The transverse-field Ising model on a 10-site fragment of the square lattice, at Γ = 1.5

With Pauli matrices on 10 sites, H = C − Γ Σ Xᵢ and C = Σ J ZᵢZⱼ over 11 bonds:
J = 2 on 1–2, 2–6, 3–4, 6–10, 9–10
J = 1 on 4–5, 5–6, 7–8
J = −1 on 1–5, 5–9, 6–7
Bound the lowest energy E₀.

Bounds are rounded outwards (lower ones down, upper ones up), and the values g(b) are rounded down before they are summed. Errors come from the printed bounds.

C is least, −14, in 2 configurations, such as {1,3,5,6,7,9} down, which frustrates 5–6. So −14 − 10×1.5 = −29 ≤ E₀ ≤ −15, the energy with every X = 1. Give each site half of its bonds' energy, of size at most ½Σ|J|. Xᵢ anticommutes with that, so E₀ ≥ −√(1.5² + 0.5²) − 2×√(1.5² + 1²) − 3×√(1.5² + 1.5²) − 3×√(1.5² + 2²) − √(1.5² + 3²) ≥ −22.405.

No off-diagonal element is positive, so E₀ ≥ min Hψ/ψ over configurations, for any ψ > 0 (Barta). Take ψ = r^(C/2) with r = 0.765. If flipping site i raises C by 2bᵢ, then Hψ/ψ = Σ g(bᵢ) with g(b) = −b/2 − 1.5×0.765ᵇ, which is at least −3.301 at b = 6, −2.514 at 4, −2.172 at 3, −1.878 at 2, −1.648 at 1, −1.5 at 0, −1.461 at −1, −1.564 at −2, −1.851 at −3, −2.38 at −4, −4.484 at −6. The worst configuration at each value of C:
C | configurations | down spins of the worst | Hψ/ψ
−14 | 2 | {1,3,5,6,7,9} | 3g(4) + 3g(3) + 3g(2) + g(1) ≥ −21.34
−12 | 8 | {1,3,5…9} | 3g(4) + 3g(3) + 2g(2) + g(0) + g(−1) ≥ −20.775
−10 | 22 | {1,5,6,7,9} | 3g(4) + 2g(3) + 2g(2) + g(1) + g(−1) + g(−2) ≥ −20.315
−8 | 56 | {1,3…7,9} | 3g(4) + 2g(3) + g(2) + g(1) + g(0) + g(−2) + g(−3) ≥ −20.327
−6 | 98 | {1,6,7,9} | g(6) + 2g(4) + g(2) + 3g(1) + 2g(−2) + g(−3) ≥ −20.13
−4 | 120 | {1,6,7,8,9} | g(6) + 2g(4) + 2g(1) + g(0) + g(−1) + 2g(−2) + g(−3) ≥ −19.565
−2 | 134 | {1,3…7} | 2g(4) + g(3) + g(2) + g(1) + g(0) + 2g(−2) + 2g(−3) ≥ −19.056
0 | 144 | {1,4,7,9} | g(3) + g(2) + 3g(1) + 3g(0) + g(−2) + g(−6) ≥ −19.542
2 | 134 | {1,4,7} | g(3) + g(2) + 2g(1) + 3g(0) + g(−1) + g(−4) + g(−6) ≥ −20.171
4 | 120 | {4,7} | g(3) + 2g(2) + g(1) + g(0) + 2g(−1) + 2g(−4) + g(−6) ≥ −21.242
6 | 98 | {4,7,8} | g(3) + 2g(2) + 3g(−1) + g(−2) + 2g(−4) + g(−6) ≥ −21.119
8 | 56 | {3,4,7} | g(2) + g(1) + g(0) + 3g(−1) + g(−2) + 2g(−4) + g(−6) ≥ −20.217
10 | 22 | {7} | g(1) + 2g(0) + 2g(−1) + g(−2) + g(−3) + 2g(−4) + g(−6) ≥ −20.229
12 | 8 | {7,8} | g(0) + 3g(−1) + 2g(−2) + g(−3) + 2g(−4) + g(−6) ≥ −20.106
14 | 2 | {3,4,5,7,8} | g(−1) + 3g(−2) + 3g(−3) + 3g(−4) ≥ −18.846
So Barta's bound is E₀ ≥ −21.34.

The eigenvector certifies −19.23467 ≤ E₀ ≤ −19.23466. It has mean X ≈ 0.72, and weight ≈ 0.15 on the 2 minima of C. Optimized Barta and Rayleigh bounds, with sizes counted after symmetry, and errors from that upper end relative to the 4.23466 that it gains below −15:
  log ψ ∝ C (1 parameter): −21.318 (49%) and −18.949 (6.7%)
  a weight per bond (8 parameters): −20.741 (36%) and −19.006 (5.4%)
  + ZᵢZⱼ at distance 2 (18 parameters, 0.2 s): −19.762 (12%) and −19.201 (0.79%)
  + all ZᵢZⱼ (31 parameters): −19.473 (5.6%) and −19.223 (0.28%)
  + any function of each bᵢ (36 parameters, 0.1 s): −19.434 (4.7%) and −19.2251 (0.23%)
Minimizing ⟨H⟩ subject only to ⟨O†O⟩ ≥ 0 needs no enumeration. It gives −19.663 (10%; 101 moments) with O spanned by 1 and single Paulis, −19.663 (10%; 176 moments) with bond ZZ too and −19.256 (0.50%; 840 moments, 0.3 s) with all bond strings.

The two simple lower bounds at other fields, each retuned, with wC shared out among the sites and the rest bounded by C's minimum:
Γ | w | anticommutation ≥ | r | Barta ≥ | E₀ ≤
0.25 | 0.3 | −15.31 | 0.534 | −14.53 | −14.13
1 | 1 | −19.23 | 0.706 | −18.02 | −16.22
3 | 1 | −34.49 | 0.8563 | −33.66 | −32.13
10 | 1 | −101.49 | 0.9516 | −101.16 | −100.64